An expectation value from energy bounds for a quadratic-plus-sextic potential in two dimensions

(a) A particle in two dimensions has H = −∇² + V with V = r⁶/2 − r²/4 (ħ²/2m = 1). E₀ is its lowest energy with angular momentum ℓ = 1. Enclose ⟨r²⟩₀, the average in the eigenstate of energy E₀.
(b) As in (a), with V = r⁶/2 − r².
(c) As in (a), with V = r⁶/2 − 2r².

Bounds are rounded outwards (lower ones down, upper ones up). Gaps and percentages come from the rounded numbers as printed.

(a) Writing ψ = re^(iθ)f(r) makes f a radial function in 4 dimensions, with ∇²f = f″ + 3f′/r and weight r³.

If H + λO ≥ e, then E₀ + λ⟨O⟩₀ ≥ e. With an upper bound on E₀, each sign of λ bounds ⟨O⟩₀ from one side. Here O = r². Take f = (1 + 3r²/2)φ with φ = e^(−3r²/2), so that f′/φ = −9r³/2. Averaging over the normalized φ², ⟨rⁿ⁺²⟩/⟨rⁿ⟩ = (n + 4)/6, so ⟨r²⟩ = 2/3, ⟨r⁴⟩ = 2/3, ⟨r⁶⟩ = 8/9, ⟨r⁸⟩ = 40/27 and ⟨r¹⁰⟩ = 80/27. Then
  norm = ⟨9r⁴/4 + 3r² + 1⟩ = 3/2 + 2 + 1 = 9/2
  kinetic = ⟨81r⁶/4⟩ = 18
  potential = ⟨9r¹⁰/8 + 3r⁸/2 − r⁶/16 − 3r⁴/4 − r²/4⟩ = 10/3 + 20/9 − 1/18 − 1/2 − 1/6 = 29/6
and E₀ ≤ (18 + 29/6)/(9/2) = 137/27 < 5.075.

For real W(r), integrating ‖f′ + Wf‖² by parts gives H = A†A + U, with A = d/dr + W and U = V + div W − W², where div W = W′ + 3W/r (it is enough to treat f that vanish near r = 0). As A†A ≥ 0, H ≥ inf U, and a number lies under U if the difference can be written with no negative term.

With λ = 1, V becomes r⁶/2 + 3r²/4. For W = 53r²/40 + 21/40,
  div W = 53r/8 + 63/(40r) and W² = 2809r⁴/1600 + 1113r²/800 + 441/1600
  U = r⁶/2 − 2809r⁴/1600 − 513r²/800 + 53r/8 − 441/1600 + 63/(40r)
  r(U − 35/6) = r⁷/2 − 2809r⁵/1600 − 513r³/800 + 53r²/8 − 29323r/4800 + 63/40 = (r − 4/3)²[r(r − 1/2)²(r²/2 + 11r/6 + 4191/1600) + (95909/43200)(r − 5/8)² + 8929r/691200 + 10343/552960] + 1673r³/414720 + 5581r²/388800 ≥ 0
so H + O ≥ 35/6 > 5.833. Hence ⟨O⟩₀ ≥ (35/6 − 137/27) = 41/54 > 0.759.

With λ = −1, V becomes r⁶/2 − 5r²/4. For W = r³/2 + 15r/16,
  div W = 3r² + 15/4 and W² = r⁶/4 + 15r⁴/16 + 225r²/256
  U = r⁶/4 − 15r⁴/16 + 223r²/256 + 15/4
  U − 37/10 = r⁶/4 − 15r⁴/16 + 223r²/256 + 1/20 = (r² − 19/10)²(r²/4 + 1/80) + 103r²/6400 + 39/8000 ≥ 0
so H − O ≥ 37/10 = 3.7. Hence ⟨O⟩₀ ≤ (37/10 − 137/27)/(−1) = 371/270 < 1.375.

So 0.759 ≤ ⟨r²⟩₀ ≤ 1.375, a gap of 95% of the observable's standard deviation (0.648). Numerically (uncertified) ⟨r²⟩₀ ≈ 1.0613. On the same scale the lower bound misses it by 47%, and the upper by 48%.

(b) Take f = (1 + 2r²)φ with φ = e^(−3r²/2), so that f′/φ = r − 6r³. Averaging over the normalized φ², ⟨rⁿ⁺²⟩/⟨rⁿ⟩ = (n + 4)/6, so ⟨r²⟩ = 2/3, ⟨r⁴⟩ = 2/3, ⟨r⁶⟩ = 8/9, ⟨r⁸⟩ = 40/27 and ⟨r¹⁰⟩ = 80/27. Then
  norm = ⟨4r⁴ + 4r² + 1⟩ = 8/3 + 8/3 + 1 = 19/3
  kinetic = ⟨36r⁶ − 12r⁴ + r²⟩ = 32 − 8 + 2/3 = 74/3
  potential = ⟨2r¹⁰ + 2r⁸ − 7r⁶/2 − 4r⁴ − r²⟩ = 160/27 + 80/27 − 28/9 − 8/3 − 2/3 = 22/9
and E₀ ≤ (74/3 + 22/9)/(19/3) = 244/57 < 4.281.

With λ = 1, V becomes r⁶/2. For W = 2r³/5 + 32r/25,
  div W = 12r²/5 + 128/25 and W² = 4r⁶/25 + 128r⁴/125 + 1024r²/625
  U = 17r⁶/50 − 128r⁴/125 + 476r²/625 + 128/25
  U − 61/12 = 17r⁶/50 − 128r⁴/125 + 476r²/625 + 11/300 = (17/50)r²(r² − 31/20)² + (3/100)(r² − 1)² + 19r²/4000 + 1/150 ≥ 0
so H + O ≥ 61/12 > 5.083. Hence ⟨O⟩₀ ≥ (61/12 − 244/57) = 61/76 > 0.802.

With λ = −1, V becomes r⁶/2 − 2r². For W = 13r³/25 + 18r/25,
  div W = 78r²/25 + 72/25 and W² = 169r⁶/625 + 468r⁴/625 + 324r²/625
  U = 287r⁶/1250 − 468r⁴/625 + 376r²/625 + 72/25
  U − 1913/675 = (r² − 5/3)²(287r²/1250 + 31/1875) + 71r²/3750 ≥ 0
so H − O ≥ 1913/675 > 2.834. Hence ⟨O⟩₀ ≤ (1913/675 − 244/57)/(−1) = 18553/12825 < 1.447.

So 0.802 ≤ ⟨r²⟩₀ ≤ 1.447, a gap of 96% of the observable's standard deviation (0.673). Numerically (uncertified) ⟨r²⟩₀ ≈ 1.1278. On the same scale the lower bound misses it by 48%, and the upper by 47%.

(c) Take f = (1 + r²)φ with φ = e^(−5r²/4), so that f′/φ = −5r³/2 − r/2. Averaging over the normalized φ², ⟨rⁿ⁺²⟩/⟨rⁿ⟩ = (n + 4)/5, so ⟨r²⟩ = 4/5, ⟨r⁴⟩ = 24/25, ⟨r⁶⟩ = 192/125, ⟨r⁸⟩ = 384/125 and ⟨r¹⁰⟩ = 4608/625. Then
  norm = ⟨r⁴ + 2r² + 1⟩ = 24/25 + 8/5 + 1 = 89/25
  kinetic = ⟨25r⁶/4 + 5r⁴/2 + r²/4⟩ = 48/5 + 12/5 + 1/5 = 61/5
  potential = ⟨r¹⁰/2 + r⁸ − 3r⁶/2 − 4r⁴ − 2r²⟩ = 2304/625 + 384/125 − 288/125 − 96/25 − 8/5 = −616/625
and E₀ ≤ (61/5 − 616/625)/(89/25) = 7009/2225 < 3.16. That decimal is used below.

With λ = 2, V becomes r⁶/2. For W = 2r³/5 + 32r/25,
  div W = 12r²/5 + 128/25 and W² = 4r⁶/25 + 128r⁴/125 + 1024r²/625
  U = 17r⁶/50 − 128r⁴/125 + 476r²/625 + 128/25
  U − 61/12 = 17r⁶/50 − 128r⁴/125 + 476r²/625 + 11/300 = (17/50)r²(r² − 31/20)² + (3/100)(r² − 1)² + 19r²/4000 + 1/150 ≥ 0
so H + 2O ≥ 61/12 > 5.083. Hence ⟨O⟩₀ ≥ (61/12 − 3.16)/2 = 577/600 > 0.961.

With λ = −2, V becomes r⁶/2 − 4r². For W = 2r³/3,
  div W = 4r² and W² = 4r⁶/9
  U = r⁶/18
  U = r⁶/18 ≥ 0
so H − 2O ≥ 0. Hence ⟨O⟩₀ ≤ (−3.16)/(−2) = 79/50 = 1.58.

So 0.961 ≤ ⟨r²⟩₀ ≤ 1.580, a gap of 88% of the observable's standard deviation (0.707). Numerically (uncertified) ⟨r²⟩₀ ≈ 1.2268. On the same scale the lower bound misses it by 38%, and the upper by 50%.